Moments of a positive wave function for a sextic potential in three dimensions

(a) A particle in three dimensions has H = −∇² + V with V = 4r⁶ + 8r⁴ + 2r² (ħ²/2m = 1). E₀ is its lowest energy with angular momentum ℓ = 1. Enclose E₀ by the method of Handy and Bessis, with no trial state.
(b) As in (a), with ℓ = 3.

Bounds are rounded outwards (lower ones down, upper ones up). Gaps and percentages come from the rounded numbers as printed.

(a) Writing ψ = rYf(r), with Y a spherical harmonic, makes f a radial function in 5 dimensions, with ∇²f = f″ + 4f′/r and weight r⁴.

The lowest eigenfunction f is positive, so μₙ = (r²ⁿ e^(−r⁴/2 − r²), f) are moments of a positive measure; set μ₀ = 1. Moving H onto the test function gives Eμₙ = (H(r²ⁿ e^(−r⁴/2 − r²)), f), which fixes each next moment.

Eμ₀ = 10μ₀ + 12μ₁ gives μ₁ = (E − 10)/12. Now μ₁ ≥ 0, that is E ≥ 10.

Eμ₁ = −10μ₀ + 18μ₁ + 20μ₂ gives μ₂ = (E² − 28E + 300)/240. By Cauchy–Schwarz, μ₀μ₂ − μ₁² ≥ 0, that is −E² + 8E + 200 ≥ 0. Its real zeros are near −10.7 and 18.697. It is negative for E ≥ 18.7, so E₀ < 18.7.

Eμ₂ = −28μ₁ + 26μ₂ + 28μ₃ gives μ₃ = (E³ − 54E² + 1588E − 13400)/6720. By Cauchy–Schwarz, μ₁μ₃ − μ₂² ≥ 0, that is −E⁴ + 36E³ + 476E² − 14400E + 20000 ≥ 0. Its real zeros are near −21.1, 1.47, 16.5323 and 39.1. It is negative on [10, 16.53], so E₀ > 16.53.

So 16.53 ≤ E₀ ≤ 18.70, a gap of 13% of the height above the bottom of the well. Numerically (uncertified) E₀ ≈ 17.262. On the same scale the lower bounds 10.00 and 16.53 miss it by 42% and 4.2%, and the upper by 8.3%.

(b) Writing ψ = r³Yf(r), with Y a spherical harmonic, makes f a radial function in 9 dimensions, with ∇²f = f″ + 8f′/r and weight r⁸.

Eμ₀ = 18μ₀ + 20μ₁ gives μ₁ = (E − 18)/20. Now μ₁ ≥ 0, that is E ≥ 18.

Eμ₁ = −18μ₀ + 26μ₁ + 28μ₂ gives μ₂ = (E² − 44E + 828)/560. By Cauchy–Schwarz, μ₀μ₂ − μ₁² ≥ 0, that is −E² + 16E + 936 ≥ 0. Its real zeros are near −23.6 and 39.623. It is negative for E ≥ 39.7, so E₀ < 39.7.

Eμ₂ = −44μ₁ + 34μ₂ + 36μ₃ gives μ₃ = (E³ − 78E² + 3556E − 50328)/20160. By Cauchy–Schwarz, μ₁μ₃ − μ₂² ≥ 0, that is −E⁴ + 60E³ + 1196E² − 72288E + 85536 ≥ 0. Its real zeros are near −35.0, 1.21, 33.460 and 60.4. It is negative on [18, 33.4], so E₀ > 33.4.

So 33.4 ≤ E₀ ≤ 39.7, a gap of 17% of the height above the bottom of the well. Numerically (uncertified) E₀ ≈ 36.41. On the same scale the lower bounds 18.0 and 33.4 miss it by 51% and 8.3%, and the upper by 9.0%.